H⁻ in a trap, lowest ³S state: a two-sided bound from Temple's inequality, and the terms that raise the lower bound

Electrons 1 and 2 move around a fixed nucleus of charge 1. Their distances from it are a and b, and from each other u, and ∇ acts on the coordinates of both. A harmonic trap of frequency 0.8 pulls both towards the nucleus. E is the lowest level with orbital angular momentum 0 whose spatial wave function is antisymmetric in 1 and 2. In atomic units
  H = −∇²/2 + V, with V = −1/a − 1/b + 1/u + 8a²/25 + 8b²/25.
The task is to bound E from both sides, without a basis set. Proved bounds are rounded outwards at each step, starting from unrounded values. The window and the final percentages come from the printed energies, and a number after “at most” is rounded up.

Use Hylleraas's coordinates s = a + b, t = a − b and u. Let p = ab, and let c = (a² + b² − u²)/(2ab) be the cosine of the angle at the nucleus. So V = 1/u − s/p + 4s²/25 + 4t²/25, and the configurations are |t| ≤ u ≤ s. The lowest state is unique and has no nodes beyond those that its symmetry forces, so it is χ times a function of s, t and u that is even in t, where χ = st. As ∇²χ = 0, ∇²(χf) = χΔf, where Δf = ∇²f + 2∇χ·∇f/χ. Then
  |∇s|² = 2, |∇t|² = 2, |∇u|² = 2, ∇s·∇t = 0, ∇s·∇u = s(1 − c)/u, ∇t·∇u = t(1 + c)/u, Δs = 4/s + 2s/p, Δt = 4/t − 2t/p, Δu = 8/u.

Let E₁ be the next level among states of this form, or the start of their continuum if there is none. On these states (H − E)(H − E₁) ≥ 0, as no level lies between. For a trial state with mean ⟨H⟩ < E₁ and variance σ² = ⟨H²⟩ − ⟨H⟩², that gives
  ⟨H⟩ − σ²/(E₁ − ⟨H⟩) ≤ E ≤ ⟨H⟩ (Temple's inequality).
E₁ may be replaced by a proved lower bound that is still above ⟨H⟩, but not by a variational estimate, which is too high. So first bound E₁ from below.

Leaving out the nonnegative term 1/u can only lower each level. Share the kinetic energy between K = −κ∇²/2 − 1/a − 1/b and L = −η²∇²/2 + 8a²/25 + 8b²/25, with κ + η² = 1.
Take K first. The two particles then move independently in hydrogen-like orbitals of energy −1/(2κn²), and the two lowest states of this symmetry are 1s2s and 1s3s. So its two lowest levels are at least K₀ = −5/(8κ) and K₁ = −5/(9κ).
Now take L. This is an oscillator of frequency 0.8η in six dimensions, in which the two lowest states of this symmetry have 2 and 4 quanta. So its two lowest levels are at least L₀ = 4η and L₁ = 5.6η.
By Weyl's inequality, E₁ is at least K₁ + L₀ and at least K₀ + L₁. Scan η from 0 to 0.95 in steps of 0.05. Some of the results, including the best, are:
  η | K₁ + L₀ | K₀ + L₁
  0 | −0.56 | −0.63
  0.3 | 0.58 | 0.99
  0.6 | 1.53 | 2.38
  0.9 | 0.67 | 1.75
  0.75 | 1.73 | 2.77
The best is η = 0.75, which proves E₁ ≥ 2.77.

So use E₁ ≥ 2.77. Now take ψ = χP exp(−S). For any function g,
  H(χg exp(−S)) = χ(Wg + ∇S·∇g − Δg/2) exp(−S), with W = V + ΔS/2 − |∇S|²/2.
The variance is the mean square of Hψ/ψ − ⟨H⟩, the deviation of the local energy. Each round shows how much of it lies in a few regions, but chooses its term by scanning a fixed list of 30 terms for P and 4 for S, with S limited to three terms in all. A constant in a denominator is tried at two values, and the better is used. Terms are ranked by the lower bound that they give. The best term, one of the next four, the one with the lowest ⟨H⟩ and a few drawn at random are shortlisted and optimized more thoroughly, and the best of them is kept. A large variational calculation, which is no part of the proof, is done first to set the regions and the constants, to measure gains and to judge when to stop.
The tables below are only computed. Those of the shortlists use unrounded values, and leave out near-ties with the best. For each state that is kept, P is optimized again after S is rounded, and ⟨H⟩ and σ² are enclosed by quadrature with rigorous error bounds.

Start with S = 1.74s and P = 1.
Then ⟨H⟩ ≈ 2.766162 and σ² ≤ 3.11. Temple's correction is at most 3.11/0.00383 ≤ 813, which proves −811 ≤ E ≤ 2.76617.

Round 1. Of six regions, which may overlap, those with the most variance are:
  region | probability | share of σ² | mean deviation there
  min(a, b) < 0.3 | 14% | 70% | 2.6
  s < 2 | 16% | 37% | 1.0
  max(a, b) > 3 | 15% | 21% | 1.2
With S = αs, some shortlisted terms for P have these values of ∇S·∇g − Δg/2:
  g = 1/(5 + s): 2/(s(5 + s)²) + s/(p(5 + s)²) − 2α/(5 + s)² − 2/(5 + s)³
  g = t²/s: −6/s + 3t²/(sp) − 2αt²/s²
  g = su²: 2s(c − 6) − 2u²/s − su²/p + 2αs²(1 − c) + 2αu²
  g = st⁴: −20st² − 2t⁴/s + 3st⁴/p + 2αt⁴
With all the parameters optimized again for each shortlisted term:
  term | its coefficient | ⟨H⟩ | σ² | lower bound
  s² + t² in S | 0.12 | 2.4357 | 0.0802 | 2.196
  1/(5 + s) in P | −5.5 | 2.6700 | 1.94 | −16.7
  t²/s in P | −0.19 | 2.5758 | 0.764 | −1.36
  su² in P | −0.0050 | 2.6859 | 2.13 | −22.7
  st⁴ in P | −0.00030 | 2.7068 | 2.55 | −37.6
Keep s² + t² in S. Rounded, S = 0.9s + 0.12(s² + t²) and P = 1.
Then ⟨H⟩ ≈ 2.4354 and σ² ≤ 0.0809. Temple's correction is at most 0.0809/0.334 ≤ 0.243, which proves 2.192 ≤ E ≤ 2.436.

Round 2. Of six regions, which may overlap, those with the most variance are:
  region | probability | share of σ² | mean deviation there
  u < 1.2 | 8% | 50% | 0.58
  s < 2 | 14% | 48% | 0.30
  c > 0.8 | 10% | 28% | 0.28
With S = αs + β(s² + t²), some shortlisted terms for P have these values of ∇S·∇g − Δg/2:
  g = u³/s²: −6u(2 + c)/s² − 2u³/s⁴ + 2u³/(s²p) + 3αu(1 − c)/s − 4αu³/s³ + 6βt²u(1 + c)/s² − 8βu³/s² + 6βu(1 − c)
  g = st²u: −st²(7 + c)/u − 6su − 2t²u/s + st²u/p + αs²t²(1 − c)/u + 2αt²u + 2βs³t²(1 − c)/u + 2βst⁴(1 + c)/u + 12βst²u
  g = t²/(1 + s): −6/(1 + s) + 2t²/(p(1 + s)) + 8βt²/(1 + s) + 2t²/(s(1 + s)²) + st²/(p(1 + s)²) − 2αt²/(1 + s)² − 4βst²/(1 + s)² − 2t²/(1 + s)³
  g = st⁴: −20st² − 2t⁴/s + 3st⁴/p + 2αt⁴ + 20βst⁴
  g = t²/u: 2t²(2 + c)/u³ − 6/u + 2t²/(up) + αst²(c − 1)/u³ + 2βs²t²(c − 1)/u³ − 2βt⁴(1 + c)/u³ + 8βt²/u
  g = t²/s: −6/s + 3t²/(sp) − 2αt²/s² + 4βt²/s
With all the parameters optimized again for each shortlisted term:
  term | its coefficient | ⟨H⟩ | σ² | lower bound
  u³/s² in P | 0.078 | 2.4259 | 0.0476 | 2.288
  st²u in P | −0.0015 | 2.4343 | 0.0738 | 2.214
  u/(1 + s) in P | 0.67 | 2.4234 | 0.0297 | 2.338
  t²/(1 + s) in P | 0.30 | 2.4260 | 0.0359 | 2.322
  st⁴ in P | −0.00014 | 2.4353 | 0.0794 | 2.198
  t²/u in P | 0.072 | 2.4329 | 0.0672 | 2.234
  t²/s in P | 0.21 | 2.4244 | 0.0282 | 2.343
Keep t²/s in P, although u/(1 + s) in P gives a lower ⟨H⟩. Rounded, S = 0.5s + 0.178(s² + t²) and P = 1 + 0.22t²/s.
Then ⟨H⟩ ≈ 2.42426 and σ² ≤ 0.0284. Temple's correction is at most 0.0284/0.345 ≤ 0.0824, which proves 2.3418 ≤ E ≤ 2.4243.

Round 3. Of six regions, which may overlap, those with the most variance are:
  region | probability | share of σ² | mean deviation there
  u < 1.2 | 7% | 44% | 0.28
  s < 2 | 11% | 20% | within ±0.005
  c > 0.8 | 10% | 47% | 0.27
With S = αs + β(s² + t²), some shortlisted terms for P have these values of ∇S·∇g − Δg/2:
  g = s²: −6 − 2s²/p + 4αs + 8βs²
  g = u³: −18u + 3αsu(1 − c) + 6βs²u(1 − c) + 6βt²u(1 + c)
With all the parameters optimized again for each shortlisted term:
  term | its coefficient | ⟨H⟩ | σ² | lower bound
  1/(0.5 + 0.5s + 0.5t) + 1/(0.5 + 0.5s − 0.5t) in P | 0.050 | 2.42391 | 0.0264 | 2.3477
  s² in P | 0.0059 | 2.42408 | 0.0277 | 2.3440
  u³ in P | 0.0048 | 2.42091 | 0.0224 | 2.3569
  u/(5 + u) in P | 1.3 | 2.41847 | 0.00573 | 2.4022
Keep u/(5 + u) in P. Rounded, S = 0.63s + 0.168(s² + t²) and P = 1 + 0.19t²/s + 1.3u/(5 + u).
Then ⟨H⟩ ≈ 2.41845 and σ² ≤ 0.00574. Temple's correction is at most 0.00574/0.351 ≤ 0.0164, which proves 2.4020 ≤ E ≤ 2.4185.

Round 4. Of six regions, which may overlap, those with the most variance are:
  region | probability | share of σ² | mean deviation there
  min(a, b) < 0.3 | 8% | 40% | 0.02
  s < 2 | 12% | 12% | 0.028
  max(a, b) > 3 | 5% | 16% | 0.08
With S = αs + β(s² + t²), some shortlisted terms for P have these values of ∇S·∇g − Δg/2:
  g = st²: −6s − 2t²/s + st²/p + 2αt² + 12βst²
  g = u²: −10 + 2αs(1 − c) + 4βs²(1 − c) + 4βt²(1 + c)
With all the parameters optimized again for each shortlisted term:
  term | its coefficient | ⟨H⟩ | σ² | lower bound
  1/(0.5 + 0.5s + 0.5t) + 1/(0.5 + 0.5s − 0.5t) in P | 0.074 | 2.41790 | 0.00304 | 2.4093
  t²/u in P | −0.042 | 2.41816 | 0.00448 | 2.4054
  s² in P | 0.0091 | 2.41826 | 0.00533 | 2.4031
  st² in P | −0.0090 | 2.41783 | 0.00269 | 2.4102
  u² in P | 0.0079 | 2.41828 | 0.00538 | 2.4030
Keep st² in P. Rounded, S = 0.66s + 0.159(s² + t²) and P = 1 + 0.19t²/s + 1.3u/(5 + u) − 0.009st².
Then ⟨H⟩ ≈ 2.417829 and σ² ≤ 0.00273. Temple's correction is at most 0.00273/0.352 ≤ 0.00776, which proves 2.41006 ≤ E ≤ 2.41783.

Round 5. Of six regions, which may overlap, those with the most variance are:
  region | probability | share of σ² | mean deviation there
  u < 1.2 | 6% | 18% | 0.002
  min(a, b) < 0.3 | 8% | 69% | 0.02
  s < 2 | 12% | 37% | 0.033
With S = αs + β(s² + t²), some shortlisted terms for P have these values of ∇S·∇g − Δg/2:
  g = t²u: −2t²(3 + c)/u − 6u + 2t²u/p + αst²(1 − c)/u + 2βs²t²(1 − c)/u + 2βt⁴(1 + c)/u + 8βt²u
  g = t⁴: −20t² + 4t⁴/p + 16βt⁴
  g = s³: −12s − 3s³/p + 6αs² + 12βs³
With all the parameters optimized again for each shortlisted term:
  term | its coefficient | ⟨H⟩ | σ² | lower bound
  u² in P | 0.0025 | 2.417787 | 0.00265 | 2.41027
  u³ in P | no gain (meaning under about 1% of what is left to gain)
  t² in S | −0.022 | 2.417703 | 8.45×10⁻⁴ | 2.41530
  t²u in P | 0.0077 | 2.417754 | 0.00193 | 2.41228
  t⁴ in P | 0.0016 | 2.417740 | 0.00125 | 2.41420
  s³ in P | −0.0025 | 2.417683 | 0.00111 | 2.41454
Keep t² in S, although s³ in P gives a lower ⟨H⟩. Rounded, S = 0.64s + 0.162(s² + t²) − 0.022t² and P = 1 + 0.15t²/s + 1.3u/(5 + u) − 0.014st².
Then ⟨H⟩ ≈ 2.417699 and σ² ≤ 8.62×10⁻⁴. Temple's correction is at most 8.62×10⁻⁴/0.352 ≤ 0.00245, which proves 2.41524 ≤ E ≤ 2.41770.

Round 6. Of six regions, which may overlap, those with the most variance are:
  region | probability | share of σ² | mean deviation there
  min(a, b) < 0.3 | 8% | 32% | 0.007
  s < 2 | 12% | 21% | −0.001
  max(a, b) > 3 | 5% | 16% | 0.009
With S = αs + β(s² + t²) + γt², some shortlisted terms for P have these values of ∇S·∇g − Δg/2:
  g = u⁴: −28u² + 4αsu²(1 − c) + 8βs²u²(1 − c) + 8βt²u²(1 + c) + 8γt²u²(1 + c)
  g = su²: 2s(c − 6) − 2u²/s − su²/p + 2αs²(1 − c) + 2αu² + 4βs³(1 − c) + 4βst²(1 + c) + 4βsu² + 4γst²(1 + c)
  g = t⁴: −20t² + 4t⁴/p + 16βt⁴ + 16γt⁴
  g = t²u²: −2t²(7 + 2c) − 6u² + 2t²u²/p + 2αst²(1 − c) + 4βs²t²(1 − c) + 4βt⁴(1 + c) + 8βt²u² + 4γt⁴(1 + c) + 8γt²u²
With all the parameters optimized again for each shortlisted term:
  term | its coefficient | ⟨H⟩ | σ² | lower bound
  u⁴ in P | 0.000089 | 2.417682 | 8.12×10⁻⁴ | 2.41538
  su² in P | 0.0010 | 2.417663 | 7.43×10⁻⁴ | 2.41555
  t⁴ in P | 0.00045 | 2.417680 | 7.43×10⁻⁴ | 2.41557
  1/(0.5 + 0.5s + 0.5t) + 1/(0.5 + 0.5s − 0.5t) in P | 0.034 | 2.417642 | 4.48×10⁻⁴ | 2.41637
  t²u² in P | no gain
Keep 1/(0.5 + 0.5s + 0.5t) + 1/(0.5 + 0.5s − 0.5t) in P. Rounded, S = 0.61s + 0.167(s² + t²) − 0.023t² and P = 1 + 0.136t²/s + 1.4u/(5 + u) − 0.012st² + 0.035(1/(0.5 + 0.5s + 0.5t) + 1/(0.5 + 0.5s − 0.5t)).
Then ⟨H⟩ ≈ 2.417637 and σ² ≤ 4.54×10⁻⁴. Temple's correction is at most 4.54×10⁻⁴/0.352 ≤ 0.00129, which proves 2.41634 ≤ E ≤ 2.41764.

Round 7. Of six regions, which may overlap, those with the most variance are:
  region | probability | share of σ² | mean deviation there
  u < 1.2 | 6% | 25% | −0.008
  min(a, b) < 0.3 | 8% | 26% | −0.014
  s < 2 | 12% | 29% | −0.005
With S = αs + β(s² + t²) + γt², some shortlisted terms for P have these values of ∇S·∇g − Δg/2:
  g = s: −2/s − s/p + 2α + 4βs
  g = t²: −6 + 2t²/p + 8βt² + 8γt²
  g = st⁴: −20st² − 2t⁴/s + 3st⁴/p + 2αt⁴ + 20βst⁴ + 16γst⁴
With all the parameters optimized again for each shortlisted term:
  term | its coefficient | ⟨H⟩ | σ² | lower bound
  1/(3 + 0.5s + 0.5t) + 1/(3 + 0.5s − 0.5t) in P | 5.8 | 2.417599 | 2.44×10⁻⁴ | 2.41691
  s in P | −0.065 | 2.417606 | 3.11×10⁻⁴ | 2.41672
  t² in P | 0.042 | 2.417639 | 3.96×10⁻⁴ | 2.41652
  st⁴ in P | no gain
  t²u/s in P | −0.0068 | 2.417646 | 4.09×10⁻⁴ | 2.41648
Keep 1/(3 + 0.5s + 0.5t) + 1/(3 + 0.5s − 0.5t) in P. Rounded, S = 0.51s + 0.174(s² + t²) − 0.02t² and P = 1 + 0.56t²/s + 5.8u/(5 + u) − 0.043st² + 0.2(1/(0.5 + 0.5s + 0.5t) + 1/(0.5 + 0.5s − 0.5t)) + 6.3(1/(3 + 0.5s + 0.5t) + 1/(3 + 0.5s − 0.5t)).
Then ⟨H⟩ ≈ 2.4175987 and σ² ≤ 2.48×10⁻⁴. Temple's correction is at most 2.48×10⁻⁴/0.352 ≤ 7.05×10⁻⁴, which proves 2.416893 ≤ E ≤ 2.417599.
In one more round, the best term closes less than a fifth of the gap from the last table's best bound to the large calculation's E, so stop here.

The window is 7.1×10⁻⁴ wide. The large variational calculation gives E ≈ 2.417567 and E₁ ≤ 4.12 (computed). So 95% of the window lies below E, and a better bound on E₁ could cut Temple's correction by at most 80%.